Sturmian bounds for He₄H₂⁹⁺ as a piece of the body-centred cubic lattice

Nuclei 1–6, of charges 1, 1, 2, 2, 2, 2, are fixed at (0,1,1), (1,0,2), (2,1,1), (3,0,0), (3,0,2) and (3,2,2), in units of 1.2/√3. An electron in ℝ³, at distances r₁, …, r₆ from them, has H = −½Δ − 1/r₁ − 1/r₂ − 2/r₃ − 2/r₄ − 2/r₅ − 2/r₆ in atomic units. We enclose its ground energy E.

Bounds are rounded outwards (lower ones down, upper ones up), and the ratios Mv/v up for E's lower bound and down for its upper one. Gaps and percentages of −E come from the printed bounds.

The point group Cs makes the sites within {4,6} equivalent. The table gives the distances Rᵢⱼ, the potential of the other charges Zⱼ, and ⟨H⟩ (rounded up) in each nucleus's own 1s orbital. Distances, overlaps and matrices are shown rounded, but used unrounded.
site | to 1 | to 2 | to 3 | to 4 | to 5 | to 6 | Σ Zⱼ/Rᵢⱼ | 1s energy
1 | 0 | 1.2 | 1.39 | 2.30 | 2.30 | 2.30 | 4.89 | −4.91
2 | 1.2 | 0 | 1.2 | 1.96 | 1.39 | 1.96 | 5.98 | −5.65
3 | 1.39 | 1.2 | 0 | 1.2 | 1.2 | 1.2 | 6.56 | −8.38
4 | 2.30 | 1.96 | 1.2 | 0 | 1.39 | 1.96 | 5.08 | −7.00
5 | 2.30 | 1.39 | 1.2 | 1.39 | 0 | 1.39 | 5.71 | −7.61
Site 3 gives E ≤ −8.38, and merging all 10 units of charge gives E ≥ −50.

In the inner product of −½Δ + k²/2, k/rᵢ = Σₙ Pᵢₙ/n, where Pᵢₙ projects on the n² Sturmians of shell n about site i (hydrogen orbitals, all with exponent k). So H ≥ −k²/2 exactly when K = Σ ZᵢPᵢₙ/n is at most k (Birman–Schwinger). Past shell N, replacing 1/n by 1/(N+1) raises K and gives a lower bound on E, while replacing it by 0 gives an upper bound. As Σₙ Pᵢₙ = 1, either leaves a finite matrix.

For N = 1, K ≤ 5 + ½Σ ZᵢPᵢ₁, and that sum's nonzero eigenvalues are those of Mᵢⱼ = S(Rᵢⱼ)Zⱼ, with the overlap S(R) = (1+kR)e^(−kR). For a positive v, the top one lies between the least and greatest (Mv)ᵢ/vᵢ (Collatz–Wielandt). At k = 6.1, S(1.2) = 0.0055, S(1.39) = 0.0020 and the rest are under 0.0005. With v = 1 the greatest ratio is 2.041. So K ≤ 5 + 2.041/2 ≤ 6.1, and E ≥ −18.605.
For the upper bound, K ≥ Σ ZᵢPᵢ₁. At k = 2.7, S(1.2) = 0.166, S(1.39) = 0.112, S(1.96) = 0.032 and S(2.30) = 0.015. Here are M, with its columns summed over equivalent sites, and a v:
M | 1 | 2 | 3 | 4,6 | 5 | v | Mv/v
1 | 1 | 0.166 | 0.225 | 0.058 | 0.029 | 1 | 3.060
2 | 0.166 | 1 | 0.332 | 0.127 | 0.225 | 2 | 2.895
3 | 0.112 | 0.166 | 2 | 0.664 | 0.332 | 6 | 2.793
4 | 0.015 | 0.032 | 0.332 | 2.063 | 0.225 | 4 | 2.862
5 | 0.015 | 0.112 | 0.332 | 0.450 | 2 | 5 | 2.806
So K reaches 2.793 ≥ 2.7, and E ≤ −3.645.

More shells, with k tuned, give these bounds in interval arithmetic. Only functions invariant under Cs are needed, as the ground state is positive.
N | functions | tail 10/(N+1) | lower | upper | gap/(−E) | time
1 | 5 | 5 | −18.1 | −3.8 | 161% | 40 ms
2 | 21 | 10/3 | −11.4 | −5.6 | 65% | 20 ms
3 | 54 | 5/2 | −9.47 | −7.33 | 24% | 20 ms
4 | 110 | 2 | −9.10 | −8.36 | 8.3% | 30 ms
6 | 315 | 10/7 | −8.96 | −8.82 | 1.6% | 90 ms
8 | 684 | 10/9 | −8.930 | −8.868 | 0.70% | 0.5 s
11 | 1650 | 5/6 | −8.917 | −8.891 | 0.29% | 5.6 s
From N = 6 to 11 the gap falls like N^−2.8. The upper bound passes site 3's −8.38 by N = 6. An uncertified Ritz calculation in 330 Gaussians gives −8.907.

A cut only misprices the weight beyond it. Here, uncertified, are the N = 11 trial state's weights ⟨Pᵢₙ⟩ in percent, the Gaussians' ⟨1/rᵢ⟩ = −∂E/∂Zᵢ, and the same derivative of the N = 2 lower bound.
site | n=1 | 2 | 3 | 4 | 5 | 6 | 7 | n>7 | ⟨1/rᵢ⟩ | at N=2
1 | 0.3 | 2.4 | 12.1 | 29.0 | 32.2 | 15.6 | 3.3 | 5.1 | 0.595 | 1.43
2 | 2.0 | 11.5 | 31.7 | 36.4 | 12.9 | 1.1 | 1.1 | 3.3 | 0.803 | 1.44
3 | 43.9 | 33.3 | 16.1 | 4.1 | 0.9 | 0.7 | 0.3 | 0.7 | 1.78 | 2.74
4 | 6.6 | 16.0 | 32.0 | 31.0 | 9.5 | 1.2 | 1.0 | 2.7 | 0.933 | 1.91
5 | 16.8 | 25.9 | 32.0 | 18.3 | 2.8 | 1.5 | 0.7 | 2.0 | 1.21 | 2.16
So ⟨−½Δ⟩ ≈ −8.907 + 0.595 + 0.803 + 2×1.78 + 4×0.933 + 2×1.21 ≈ 2.2. Cutting only some sites from 8 shells to 2 drops the lower bound from −8.930 to −9.631 for {4,6} (7.9% of −E), −9.250 for {1} (3.6%), −9.129 for {5} (2.2%), −9.107 for {2} (2.0%) and −8.996 for {3} (0.74%).

Taking one nucleus away, with the others fixed, releases its repulsion less the rise in E:
removed | N | new E | repulsion lost | net energy released
1 | 10 | [−8.336, −8.308] | [4.887, 4.888] | [4.278, 4.333]
2 | 10 | [−8.147, −8.114] | [5.984, 5.985] | [5.181, 5.241]
3 | 10 | [−6.393, −6.354] | [13.110, 13.111] | [10.547, 10.613]
4 | 8 | [−7.312, −7.259] | [10.152, 10.153] | [8.494, 8.574]
5 | 10 | [−6.981, −6.949] | [11.420, 11.421] | [9.452, 9.511]
Losing nucleus 3 provably releases most among these.